Two-sided bounds on the four lowest S levels of charges −3, −1, +4 with masses 1, 1, ∞

Particles 1, 2 and 3 have charges −3, −1, +4 and masses 1, 1, ∞, and move in continuous space. With ħ = 1,
H = p₁²/2 + p₂²/2 − 12/r₁ − 4/r₂ + 3/r₁₂,
where r₁ and r₂ are measured from particle 3.
The S sector has L = 0 and even parity. Its continuum starts at E∞ = −72, the 1s energy of the pair (1, 3). Enclose its lowest levels E₁ ≤ E₂ ≤ E₃ ≤ E₄, relative to the binding energies Bₖ = E∞ − Eₖ.

Bounds and the final ranges are rounded outwards (lower ends down, upper ends up). Gaps, shortfalls and percentages in the text come from the printed numbers, unless stated otherwise.

Dropping the repulsion. Removing the positive term 3/r₁₂ lowers every level and leaves the hydrogenic energies −72/n₁² − 8/n₂², of which those with both particles above 1s lie in the continuum. So E₁ ≥ −80.00000 (1s1s), E₂ ≥ −74.00000 (1s2s), E₃ ≥ −72.88889 (1s3s), E₄ ≥ −72.50000 (1s4s) and E₅ ≥ −72.32000 (1s5s). Particle 1's orbital is named first. The radial functions begin 1s ∝ exp(−12r₁), 1s ∝ exp(−4r₂), 2s ∝ (1 − 2r₂) exp(−2r₂), 3s ∝ (1 − (8/3)r₂ + 1.19r₂²) exp(−(4/3)r₂) and 4s ∝ (1 − 3r₂ + 2r₂² − (1/3)r₂³) exp(−r₂).

Bazley's projection. Part of the repulsion can be put back: summed over the lowest j of these states, Cauchy–Schwarz gives 1/r₁₂ ≥ Σ |m⟩(D⁻¹)ₘₙ⟨n| with Dₘₙ = ⟨m|r₁₂|n⟩. For 1s1s, 1s2s, 1s3s and 1s4s,
D ≈ [0.400, −0.135, −0.0583, −0.0352; −0.135, 1.51, −0.461, −0.196; −0.0583, −0.461, 3.38, −0.949; −0.0352, −0.196, −0.949, 6.00],
3D⁻¹ ≈ [7.82, 0.798, 0.276, 0.116; 0.798, 2.18, 0.348, 0.131; 0.276, 0.348, 0.987, 0.169; 0.116, 0.131, 0.169, 0.532],
whose diagonal keeps 73%, 77%, 77% and 73% of their mean repulsions 10.7, 2.84, 1.29 and 0.730. Adding such a matrix, unrounded, to the j energies and diagonalizing gives the bounds below, for some of the j tried. States left out keep their energies, and are named in brackets where they set a bound.
j | up to | E₁ ≥ | E₂ ≥ | E₃ ≥ | E₄ ≥ | E₅ ≥
1 | 1s1s | −74.00000 (1s2s) | −72.88889 (1s3s) | −72.50732 | −72.50000 (1s4s) | −72.32000 (1s5s)
2 | 1s2s | −72.88889 (1s3s) | −72.82083 | −72.50000 (1s4s) | −72.32000 (1s5s) | −72.22223 (1s6s)
4 | 1s4s | −72.82076 | −72.32000 (1s5s) | −72.22223 (1s6s) | −72.16327 (1s7s) | −72.15556
5 | 1s5s | −72.82069 | −72.22223 (1s6s) | −72.16327 (1s7s) | −72.15605 | −72.12500 (1s8s)
6 | 1s6s | −72.82064 | −72.16327 (1s7s) | −72.15605 | −72.12500 (1s8s) | −72.09877 (1s9s)
14 | 1s14s | −72.82050 | −72.15605 | −72.06417 | −72.03556 (1s15s) | −72.03478
15 | 1s15s | −72.82050 | −72.15605 | −72.06417 | −72.03478 | −72.03125 (1s16s)
17 | 1s17s | −72.82049 | −72.15605 | −72.06417 | −72.03478 | −72.02470 (1s18s)
18 | 1s18s | −72.82049 | −72.15605 | −72.06417 | −72.03478 | −72.02217 (1s19s)
19 | 1s19s | −72.82048 | −72.15605 | −72.06417 | −72.03478 | −72.02178
24 | 1s24s | −72.82048 | −72.15605 | −72.06417 | −72.03478 | −72.02178

Temple and Lehmann. Take the bound on E₅, rounded down, as ρ = −72.0218. No level lies between E₄ and ρ, so (H − E₄)(H + 72.0218) ≥ 0. Any ψ with ⟨H⟩ < −72.0218 and variance σ² then gives E₄ ≥ ⟨H⟩ − σ²/(−72.0218 − ⟨H⟩). Temple's bound uses the fourth Rayleigh–Ritz function, and Lehmann's the function that maximizes the right-hand side, among
ψ = P(Ω) exp(−12r₁ − 0.14r₂) + P(Ω − 2) exp(−12r₁ − 1.3r₂) + P(Ω − 1) exp(−14r₁ − 14r₂),
where each P(n) is any polynomial of degree n in r₁, r₂, r₁₂ (absent for n < 0). For φ = exp(−12r₁ − 0.14r₂), with θᵢ the angle at particle i,
Hφ/φ ≈ −72.0098 − 3.86/r₂ + 3/r₁₂,
[H, r₁₂]φ/φ ≈ −2/r₁₂ + 12 cos θ₁ + 0.14 cos θ₂,
so a factor 1 + 1.5r₁₂ cancels φ's pole at r₁₂ = 0. The table gives the Ritz upper bound, that function's variance, the two lower bounds, and the gap from Lehmann to Ritz.
Ω | terms | Ritz | σ² | Temple | Lehmann | gap/B₄ | seconds
1 | 5 | −0.048 | 2100 | – | – | – | 0.01
2 | 15 | −72.0264 | 0.152 | −106 | −72.047 | 0.64 | 0.02
3 | 34 | −72.0309 | 0.0319 | −75.6 | −72.0383 | 0.23 | 0.05
4 | 65 | −72.0319 | 0.0132 | −73.4 | −72.0353 | 0.11 | 0.2
5 | 111 | −72.0321 | 0.00224 | −72.25 | −72.0346 | 0.078 | 0.4
6 | 175 | −72.03214 | 7.015e-4 | −72.100 | −72.0334 | 0.039 | 1
7 | 260 | −72.03215 | 6.73e-5 | −72.0387 | −72.03241 | 0.0081 | 4
Up to Ω = 1 the Ritz value exceeds −72.0218, so no lower bound is given. Interval arithmetic certifies −72.03241 ≤ E₄ ≤ −72.03215, and the upper bound gives the scale B₄ ≈ 0.03215.

A certificate of 11 terms:
ψ = (1 − 0.75r₂ + 0.14r₂² − 0.0062r₂³ − 0.00000078r₂r₁₂²) exp(−12r₁ − 0.14r₂) + (−0.85 − 0.26r₂) exp(−12r₁ − 1.3r₂) + (0.11 + 8.2r₂r₁₂ + 4.2r₁r₁₂ − 1.6r₁₂²) exp(−14r₁ − 14r₂)
has ⟨H⟩ ≈ −72.02547 and σ² ≈ 4.76e-5. Subtracting 4.76e-5/0.00367 gives E₄ ≥ −72.0385, which is 0.20 B₄ short of the upper bound. Refitting without each term in turn, with unrounded coefficients, multiplies the shortfall by 1.0, 1.1, 1.3, 1.8, 1.0, 1.0, 1.0, 1.0, 1.0, 1.0, 1.0. With so few terms the bound is still weaker than Bazley's −72.03478.

Lehmann's bound on E₄ at Ω = 5, with other proved values of ρ, each rounded down, and its shortfall from the upper bound −72.03215:
level that ρ bounds, and how | ρ | E₄ ≥ | shortfall/B₄
E₅, Bazley, j = 15 | −72.03125 | −72.0560 | 0.74
E₅, as above | −72.0218 | −72.0346 | 0.076

Level 3. The lower bound on E₄, rounded down, now serves as ρ = −72.0325, with
ψ = P(Ω) exp(−12r₁ − 0.24r₂) + P(Ω − 2) exp(−12r₁ − 1.7r₂) + P(Ω − 1) exp(−14r₁ − 14r₂). Its first term has Hφ/φ ≈ −72.0288 − 3.76/r₂ + 3/r₁₂.
Ω | terms | Ritz | σ² | Temple | Lehmann | gap/B₃ | seconds
1 | 5 | −1.778 | 21200 | – | – | – | 0.02
2 | 15 | −72.051 | 0.0968 | −77.3 | −72.077 | 0.45 | 0.03
3 | 34 | −72.0567 | 0.0353 | −73.6 | −72.0588 | 0.036 | 0.08
4 | 65 | −72.05765 | 0.00843 | −72.40 | −72.05864 | 0.017 | 0.2
5 | 111 | −72.05771 | 6.13e-4 | −72.083 | −72.05849 | 0.014 | 0.6
6 | 175 | −72.05771 | 1.032e-4 | −72.0619 | −72.05816 | 0.0078 | 2
7 | 260 | −72.057717 | 9.68e-6 | −72.05811 | −72.05783 | 0.0020 | 4
Up to Ω = 1 the Ritz value exceeds −72.0325, so no lower bound is given. So −72.05783 ≤ E₃ ≤ −72.057717, and the upper bound gives the scale B₃ ≈ 0.05772.

A certificate of 10 terms:
ψ = (1 − 0.84r₂ + 0.21r₂² + 0.00014r₂r₁₂ − 0.014r₂³ − 0.000016r₂²r₁₂) exp(−12r₁ − 0.24r₂) + (−0.98 − 0.71r₂) exp(−12r₁ − 1.7r₂) + (−0.015 − 0.11r₂) exp(−14r₁ − 14r₂)
has ⟨H⟩ ≈ −72.04040 and σ² ≈ 1.462e-4. Subtracting 1.462e-4/0.0079 gives E₃ ≥ −72.0590, which is 0.022 B₃ short of the upper bound. Refitted without each term in turn, the shortfall grows by factors of 2.0, 3.0, 5.8, 1.0, 12, 1.0, 2.1, 1.4, 1.0, 1.0.

Uncertified moments of three trial functions for E₃, where a cusp is the mean logarithmic slope of ψ at contact:
function | Ritz, Ω = 2 | Lehmann, Ω = 2 | Ritz, Ω = 7
⟨r₁⟩ | 0.1250 | 0.1250 | 0.1250
⟨r₂⟩ | 17.95 | 17.44 | 13.00
⟨r₁₂⟩ | 17.95 | 17.44 | 13.00
⟨1/r₁₂⟩ | 0.08059 | 0.06343 | 0.1158
cusp in r₁ (Kato's value: −12) | −12.00 | −12.00 | −12.00
cusp in r₂ (Kato's value: −4) | −7.779 | −4.012 | −3.962
cusp in r₁₂ (Kato's value: 1.5) | 1.16 | 0.647 | 1.49

Level 2. The lower bound on E₃, rounded down, now serves as ρ = −72.0579, with
ψ = P(Ω) exp(−12r₁ − 0.36r₂) + P(Ω − 2) exp(−12r₁ − 2.1r₂) + P(Ω − 1) exp(−14r₁ − 14r₂). Its first term has Hφ/φ ≈ −72.0648 − 3.64/r₂ + 3/r₁₂.
Ω | terms | Ritz | σ² | Temple | Lehmann | gap/B₂ | seconds
1 | 5 | −72.113 | 0.114 | −74.2 | −72.27 | 1.2 | 0.02
2 | 15 | −72.129 | 0.295 | −76.3 | −72.142 | 0.098 | 0.03
3 | 34 | −72.1321 | 0.0691 | −73.07 | −72.1332 | 0.0083 | 0.07
4 | 65 | −72.13240 | 0.0116 | −72.29 | −72.13307 | 0.0051 | 0.2
5 | 111 | −72.13242 | 0.00106 | −72.147 | −72.13300 | 0.0044 | 0.6
6 | 175 | −72.132425 | 1.25e-4 | −72.1342 | −72.13273 | 0.0023 | 1
7 | 260 | −72.132425 | 1.73e-5 | −72.13266 | −72.132513 | 6.6e-4 | 3
At Ω = 2, by the unrounded values, Lehmann gives up about 0.045 in ⟨H⟩ to cut σ² from 0.295 to 0.00151. So −72.132513 ≤ E₂ ≤ −72.132425, and the upper bound gives the scale B₂ ≈ 0.1324.

A certificate of 9 terms:
ψ = (1 − r₂ + 0.1r₂² − 0.000027r₁r₁₂ + 0.033r₂³ − 0.0042r₁r₂² + 0.0042r₁r₂r₁₂) exp(−12r₁ − 0.36r₂) + (−0.97 − 0.81r₂) exp(−12r₁ − 2.1r₂)
has ⟨H⟩ ≈ −72.07417 and σ² ≈ 9.66e-4. Subtracting 9.66e-4/0.01627 gives E₂ ≥ −72.1336, which is 0.0089 B₂ short of the upper bound. Refitted without each term in turn, the shortfall grows by factors of 1.5, 2.0, 1.2, 1.0, 5.7, 1.2, 1.2, 1.5, 1.2.

What mattered for E₂. With the space at Ω = 5 restricted in one way at a time, the unrounded bounds lie this far from the unrounded Ritz value at Ω = 7, in units of B₂:
restriction | terms | Ritz above | Lehmann below
full space | 111 | 9.8e-6 | 0.0043
without exp(−12r₁ − 2.1r₂) | 91 | 7.8e-4 | 0.0049
without exp(−14r₁ − 14r₂) | 76 | 0.0014 | 0.0048
no r₁₂ in P | 46 | 0.010 | 0.0084
even powers of r₁₂ in P | 69 | 9.9e-4 | 0.0049
P linear in r₁₂ | 77 | 2.1e-4 | 0.0048
P quadratic in r₁₂ | 96 | 1.7e-5 | 0.0046
exact cusps for each exponential | 68 | 0.0034 | 0.0050

Level 1. The lower bound on E₂, rounded down, now serves as ρ = −72.133, with
ψ = P(Ω) exp(−12r₁ − 2r₂) + P(Ω − 1) exp(−20r₁ − 20r₂). Its first term has Hφ/φ ≈ −74 − 2/r₂ + 3/r₁₂.
Ω | terms | Ritz | σ² | Temple | Lehmann | gap/B₁ | seconds
0 | 1 | −72.227 | 15.1 | −233 | −233 | 290 | 0.01
1 | 5 | −72.493 | 5.22 | −87 | −81.9 | 17 | 0.01
2 | 14 | −72.55451 | 1.7895 | −76.8 | −73.8 | 2.2 | 0.01
3 | 30 | −72.56114 | 0.704 | −74.3 | −72.98 | 0.74 | 0.03
4 | 55 | −72.56297 | 0.181 | −72.99 | −72.657 | 0.17 | 0.1
6 | 140 | −72.56323 | 0.00799 | −72.582 | −72.5667 | 0.0062 | 1
8 | 285 | −72.563240 | 2.43e-4 | −72.56381 | −72.563328 | 1.6e-4 | 4
At Ω = 2, by the unrounded values, Lehmann gives up about 0.078 in ⟨H⟩ to cut σ² from 1.7895 to 0.440. So −72.563328 ≤ E₁ ≤ −72.563240, and the upper bound gives the scale B₁ ≈ 0.5632.

A certificate of 8 terms:
ψ = (1 + 0.89r₁₂ + 0.0054r₁r₁₂ − 0.69r₁₂² + 1.9r₂³ + 0.17r₁₂³) exp(−12r₁ − 2r₂) + (0.16 + 22r₁r₁₂) exp(−20r₁ − 20r₂)
has ⟨H⟩ ≈ −72.410 and σ² ≈ 0.281. Subtracting 0.281/0.277 gives E₁ ≥ −73.43, which is 1.5 B₁ short of the upper bound. Refitted without each term in turn, the shortfall grows by factors of 3.4, 2.1, 1.0, 1.5, 13, 1.3, 1.1, 1.3. With so few terms the bound is still weaker than Bazley's −72.82048.

Where the slack in E₁ is. By quadrature, each range of the larger distance holds these shares of the Ritz function's probability and variance:
max(r₁, r₂) | probability at Ω = 4 | σ² at Ω = 2 | σ² at Ω = 4
below 0.04 | < 0.1% | 8.1% | 17.7%
0.04 to 0.2 | 1.2% | 67.0% | 58.7%
0.2 to 1 | 38.7% | 20.6% | 19.3%
1 to 3 | 56.2% | 4.0% | 2.3%
above 3 | 3.9% | 0.3% | 2.0%

Bazley's slack. At j = 24, with an eigenvector of about 0.783 1s1s − 0.621 1s2s − 0.014 1s4s − 0.0097 1s5s + …, the bound E₁ ≥ −72.82048 falls short of the best upper bound by 0.46 B₁. By the unrounded bounds, adding the single state 2s2s recovers 0.023% of the shortfall, 2p2p 3.6%, 2s3s 0.0035%, 2p3p 0.16%, 3s2s 0.0035% and 3p2p 0.52%. These gains needn't add, and these states together recover 5.1%.

What follows. Far out, particle 2 feels −1/r, so B = 0.5/ν² defines an effective quantum number ν. The last 3 columns show how far each lower bound falls short of the best upper one, divided by that level's scale.
k | Bₖ | ν | no repulsion | Bazley | Lehmann
1 | 0.563240 to 0.563328 | 0.942 to 0.943 | 13 | 0.46 | 1.6e-4
2 | 0.132425 to 0.132513 | 1.942 to 1.944 | 14 | 0.18 | 6.6e-4
3 | 0.057717 to 0.057830 | 2.940 to 2.944 | 14 | 0.11 | 0.0020
4 | 0.03215 to 0.03241 | 3.92 to 3.95 | 15 | 0.082 | 0.0081